Electrons at fillings 1/9, 1/3 and 3/7 of a Landau level that is 75% n = 1 and 25% n = 0, between two metal gates

Spin-polarized electrons on the infinite plane are confined to a Landau level that is 75% n = 1 and 25% n = 0, with ν particles per flux quantum. Lengths are in magnetic lengths ℓ, and energies in e²/ℓ. Metal planes lie at distance 0.8 on both sides. The pair potential is v(r) = Σⱼ (−1)ʲ/√(r² + 2.56j²), summed over all integers j, with transform v̂(k) = 2π tanh(0.8k)/k. The level's form factor is F = 1 − (3/8)x, with x = k². We bound ε, the least interaction energy per particle less the uniform mean field, in this projected model.

Bounds are rounded outwards: lower ones and their terms down, and upper ones (the trial states' energies) up. Gaps and percentages come from the printed numbers.

The guiding centres Rⱼ have a structure factor s = ⟨|Σⱼ exp(ik·Rⱼ)|²⟩/N ≥ 0, averaged over angles and without the mean density's peak. Write x = k² and [f] = ∫s f exp(−x/2) dx. A particle has on average aₘ = 2ν − 2(−1)ᵐ + [Lₘ] ≥ 0 partners of relative angular momentum m, with Laguerre's Lₘ(x). The statistics make aₘ = 0 for even m. With U = (1 − (3/8)x)² v̂/(4π), ε = ε₀ + [U]/2, where ε₀ = −½∫U exp(−x/2) dx = −0.1704288, rounded down. Since s ≥ 0, any W ≤ U has [W] ≤ [U]. A certificate is a W whose moment the constraints bound from below. Interval arithmetic proves each inequality for all x > 0.

Those are the pair constraints. For three-fermion operators O, ⟨O†O + OO†⟩ ≥ 0 gives matrix conditions on the same unknowns. T2 is for a pair with odd m and a hole with angular momentum j about it, up to some m + j. Its diagonal is aₘ/4 + [ψ] ≥ 1, where ψ = 2(i!/(i + l)!) xˡ Lᵢ⁽ˡ⁾(x)² exp(−x/2), i = min(m, j) and l = |m − j|. T1 is for three particles, up to some total angular momentum, and starts with 3a₁ + a₃ ≥ 16 − 16/(3ν).

ν = 1/9.
W = 0.1871L₀ + 0.0868L₁ + 0.081L₂ + 0.0191L₃ + 0.0056L₄ + 0.0017L₅ = 0.3813 − 0.337x + 0.1889x²/2 − 0.0585x³/6 + 0.0141x⁴/24 − 0.0017x⁵/120 ≤ U

x | 0.5 | 1.1 | 2 | 4.9 | 7 | 12.9
U | 0.2391 | 0.1128 | 0.0179 | 0.1495 | 0.4848 | 2.037
W | 0.2352 | 0.1127 | 0.0160 | 0.1493 | 0.4786 | 2.030

So [W] = 0.3322 − 0.7626ν + 0.0868a₁ + 0.0191a₃ + 0.0017a₅, and ε ≥ −0.1704288 + 0.1237333 = −0.0466955.

ν = 1/3. Use T2 for m = 1 and j = 2, with ψ = x(2 − x)² exp(−x/2). The optimum with pair constraints alone violates it, with a₁/4 + [ψ] = 0.851.
W = 0.1323L₀ + 0.058025L₁ + 0.0553L₂ + 0.0047L₃ + 0.0149ψ = 0.250325 − 0.182725x + 0.0694x²/2 − 0.0047x³/6 + 0.0149ψ ≤ U

x | 0.5 | 1 | 2.3 | 5.1 | 7 | 11.7 | 15
U | 0.2391 | 0.1297 | 0.0052 | 0.1747 | 0.4848 | 1.663 | 2.750
W | 0.1806 | 0.1106 | 0.0051 | 0.1741 | 0.4816 | 1.655 | 2.694

So [W] = 0.26465 − 0.50065ν + 0.0543a₁ + 0.0047a₃ + 0.0149(a₁/4 + [ψ] − 1), and ε ≥ −0.17043 + 0.04888 = −0.12155.

ν = 3/7.
W = 0.1331L₀ + 0.0542L₁ + 0.0619L₂ + 0.0101L₃ = 0.2593 − 0.2083x + 0.0922x²/2 − 0.0101x³/6 ≤ U

x | 0.5 | 1 | 2 | 2.9 | 4 | 6.4 | 10 | 15
U | 0.2391 | 0.1297 | 0.0179 | 0.0020 | 0.0576 | 0.3741 | 1.181 | 2.750
W | 0.1665 | 0.0954 | 0.0136 | 0.0019 | 0.0560 | 0.3732 | 1.103 | 1.826

So [W] ≥ 0.07505 + 0.0239a₁ + 0.0101(3a₁ + a₃ − 32/9), and ε ≥ −0.17043 + 0.03752 = −0.13291.

Upper bounds come from Hartree–Fock states. Uniform occupation gives νε₀, and each density wave adds its direct energy less its exchange. Laughlin's 1/p state has aₘ = 0 for m < p, so its energy is at most the largest that the constraints then allow. Three crystals that converged poorly are left out.

State | ν = 1/9 | ν = 1/3 | ν = 3/7
uniform occupation | −0.018936 | −0.0568 | −0.0730
stripes | −0.040892 (period 5) | −0.0924 (period 4.2) | −0.1059 (period 4.1)
triangular Wigner crystal | −0.044361 | −0.1020 | −0.1110
Laughlin fluid | −0.044012 (1/9) | −0.0964 (1/3) | –
triangular crystal of 2-particle bubbles | – | −0.0804 | −0.1018
domains of Laughlin's 1/3 and 2/3 | – | – | −0.0917

Optimized lower bounds follow, first from the pair constraints up to a given m, and last with one group of them left out.

Constraints | ν = 1/9 | ν = 1/3 | ν = 3/7 | Time
s ≥ 0 alone | −0.170429 | −0.1705 | −0.1705 | –
m ≤ 1 | −0.164399 | −0.1705 | −0.1705 | 0.03 s
m ≤ 3 | −0.056303 | −0.1236 | −0.1417 | 0.03 s
m ≤ 5 | −0.046579 | −0.1236 | −0.1364 | 0.04 s
m ≤ 7 | −0.044885 | −0.1236 | −0.1363 | 0.05 s
m ≤ 11 | −0.044455 | −0.1221 | −0.1353 | 0.07 s
m ≤ 15 | −0.044437 | −0.1215 | −0.1352 | 0.09 s
m ≤ 19 | −0.044437 | −0.1214 | −0.1352 | 0.1 s
pairs and T1 to 15 | −0.044437 | −0.1214 | −0.1312 | 0.2 s
pairs and T2 to 4 | −0.044437 | −0.1197 | −0.1347 | 0.1 s
pairs and T2 to 10 | −0.044437 | −0.1142 | −0.1259 | 0.3 s
pairs and T1 to 15 and T2 to 16 | −0.044436 | −0.1139 | −0.1254 | 1.2 s
m ≤ 19 without the statistics' zeros | −0.044437 | −0.1231 | −0.1392 | –
m ≤ 19 without aₘ ≥ 0 | −0.118605 | −0.1316 | −0.1372 | –

With gaps relative to the best trial state's gain over uniform occupation:
At ν = 1/9, −0.044436 ≤ ε ≤ −0.044361 (0.29%); T1 and T2 close 1.3% of the gap that pairs leave.
At ν = 1/3, −0.1139 ≤ ε ≤ −0.1020 (26%); T1 and T2 close 39% of the gap that pairs leave.
At ν = 3/7, −0.1254 ≤ ε ≤ −0.1110 (38%); T1 and T2 close 40% of the gap that pairs leave.

The first amplitudes at the relaxations' optima are uncertified, and 0 means under 0.0005.

m | 1 | 3 | 5 | 7
pseudopotential Vₘ | 0.0897 | 0.0211 | 0.00309 | 0.000640
ν = 1/9: aₘ with pair constraints | 0 | 0 | 0 | 0
with T1 and T2 | 0 | 0 | 0 | 0
in the best trial state | 0 | 0.0006 | 0.01 | 0.06
ν = 1/3: aₘ with pair constraints | 0 | 0.38 | 4.97 | 0.87
with T1 and T2 | 0 | 1.42 | 2.57 | 1.43
in the best trial state | 0.28 | 1.40 | 2.08 | 1.52
ν = 3/7: aₘ with pair constraints | 0 | 2.89 | 3.65 | 0
with T1 and T2 | 0.29 | 2.76 | 2.20 | 1.22
in the best trial state | 0.74 | 2.22 | 2.07 | 1.27